Stretching zero-point energy of 2-methyl-2-oxazoline

Consider the 7 bonds to hydrogen of 2-methyl-2-oxazoline (SMILES CC1=NCCO1), leaving out all other motion: 1 and 2 are C–H (1.102 Å, a = 1.93 Å⁻¹); 3 is C–H (1.096 Å, a = 1.91 Å⁻¹); 4 and 5 are C–H (1.102 Å, a = 1.97 Å⁻¹); 6 and 7 are C–H (1.103 Å, a = 1.97 Å⁻¹). With Δrᵢ a bond's extension and aᵢ its Morse parameter, let xᵢ = aᵢΔrᵢ ∈ ℝ, pᵢ = −i∂/∂xᵢ and yᵢ = 1 − exp(−xᵢ). Wilson's kinetic matrix and B3LYP/def2-SVP force constants, rounded and without couplings under 0.4%, give symmetric matrices g and f. In cm⁻¹, H = p·gp + y·fy, with

p·gp = 67.5(p₁² + p₂²) + 66.1p₃² + 70.4(p₄² + p₅² + p₆² + p₇²) − 3.1(p₁p₂ + p₆p₇) − 3.5(p₁p₃ + p₂p₃ + p₄p₅),
y·fy = 35800(y₁² + y₂²) + 38000y₃² + 33800(y₄² + y₅²) + 33400(y₆² + y₇²) + 410y₁y₂ + 700y₄y₅ + 780y₆y₇.

Bound its lowest eigenvalue E. All claims are about this model, not about experiment.

Bounds, including any figure marked "at least", are rounded outwards (lower ones down, upper ones up); within lower bounds, ε and d·η/2 are rounded up, and the bonds' energies down. The percentages below come from the printed numbers.

Uncoupled, each bond would be a Morse oscillator with energy √(gᵢᵢfᵢᵢ) − gᵢᵢ/4, in all 2·1537.6346 + 1568.3409 + 2·1524.9693 + 2·1515.8145 = 10725.1777. Since |2gᵢⱼpᵢpⱼ| ≤ ε(gᵢᵢpᵢ² + gⱼⱼpⱼ²) for ε = |gᵢⱼ|/√(gᵢᵢgⱼⱼ), and likewise for f, paying for the cross terms leaves the shares (0.95, 0.95, 0.946, 0.975, 0.975, 0.977, 0.977) of the gᵢᵢ and (0.994, 0.994, 1, 0.989, 0.989, 0.988, 0.988) of the fᵢᵢ. So E ≥ 2·1494.56 + 1525.84 + 2·1497.6 + 2·1489.36 = 10488.88, and with one quantum in bond 6 the next level is at least 13364.43.

Completing a square with any vector field F(x) gives p·gp ≥ div F − F·g⁻¹F. Take F = N(y − η) for a matrix N with diagonal d, so that div F = Σdᵢ(1 − yᵢ), and put η = f⁻¹d/2. What remains is a quadratic form, and

E ≥ tr N − d·η/2 whenever f − Nᵀg⁻¹N ⪰ 0.

For N = diag(1519.9, 1519.9, 1543.1, 1531.1, 1531.1, 1525.2, 1525.2) that matrix has the pivots 1530, 1290, 9.31, 480, 3.79, 341, 5.97, and E ≥ 10695.5 − 116.50. The choice N = √(gf) makes the matrix vanish. Its trace is half the sum of the harmonic frequencies 3050.5, 3052.0, 3062.3, 3082.3, 3107.0, 3135.5, 3198.5, which before their rounding is at least 10844.070. It has d = (1554.21, 1554.21, 1584.60, 1542.33, 1542.33, 1533.20, 1533.20) and η = (0.0216, 0.0216, 0.0208, 0.0226, 0.0226, 0.0227, 0.0227), whose unrounded values give d·η/2 ≤ 119.677.

From above, take the product of exp(−bᵢ(1 − mᵢ)xᵢ + bᵢyᵢ), with b = (23.03, 23.03, 23.98, 21.91, 21.91, 21.78, 21.78) and means ⟨y⟩ = m = (0.0216, 0.0216, 0.0209, 0.0226, 0.0226, 0.0227, 0.0227). Its energy is 5303.03 (kinetic) + 5303.20 (variances) + 119.90 (m·fm). Ritz's method multiplies it by polynomials in y. Each distance below is to the best opposite bound, 10724.406792 or 10724.406794, relative to the anharmonic correction 119.677.

method | bound | distance | time
N diagonal | ≥ 10579.00 | 121% | 30 ms
N on bonds that meet (17 entries) | ≥ 10724.393 | 0.012% | 20 ms
N full (49 entries) | ≥ 10724.393 | 0.012% | 10 ms
degree 0 (1 function) | ≤ 10726.2 | 1.5% | 30 ms
degree 2 (36 functions) | ≤ 10724.434 | 0.023% | 40 ms
degree 4 (330 functions) | ≤ 10724.406833 | 3.4×10⁻⁵% | 60 ms
degree 6 (1716 functions) | ≤ 10724.406794 | 1.7×10⁻⁶% | 100 ms

Temple's inequality, with the variance 0.002512 at degree 6 and the next level's bound 13364.43, gives E ≥ 10724.406792. That beats the full N. So 10724.406792 ≤ E ≤ 10724.406794 for 2-methyl-2-oxazoline, and the uncoupled value is too high by at least 0.77.

Forcing some entries of N to zero, and maximizing its trace again, shows what the 5 kinds of pair with the largest |NᵢⱼNⱼᵢ| are worth; the loss is the fall in the lower bound. Couplings are relative to the geometric mean of the diagonal, and the correlation of the y's is the Ritz state's.

pairs | bonds | in g | in f | correlation | loss
(1,3) (2,3) | C–H, C–H | −0.026 | 0 | −0.013 | 57
(1,2) | C–H, C–H | −0.023 | 0.006 | −0.014 | 26
(4,5) | C–H, C–H | −0.025 | 0.010 | −0.017 | 22
(6,7) | C–H, C–H | −0.022 | 0.012 | −0.017 | 15
(1,4) (2,5) | C–H, C–H | 0 | 0 | −1×10⁻¹¹ | <0.3

For other masses, recalculate the full N, and the Ritz value at degree 6 with b and m adapted to the new g. A deuteron on bond 1 makes g₁₁ = 36.37 and 10318.400 ≤ E ≤ 10318.415. A deuteron on bond 3 makes g₃₃ = 35.61 and 10310.100 ≤ E ≤ 10310.116. A deuteron on bond 4 makes g₄₄ = 37.97 and 10322.543 ≤ E ≤ 10322.558. A deuteron on bond 6 makes g₆₆ = 37.97 and 10324.994 ≤ E ≤ 10325.008. In this model deuterium therefore prefers bond 3 (C–H), by at least 8.2 cm⁻¹.

Gaps and ratios use the printed bounds unless stated. Intermediate decimals and uncertified values are each rounded from full precision. The final lower bound is from Temple's inequality.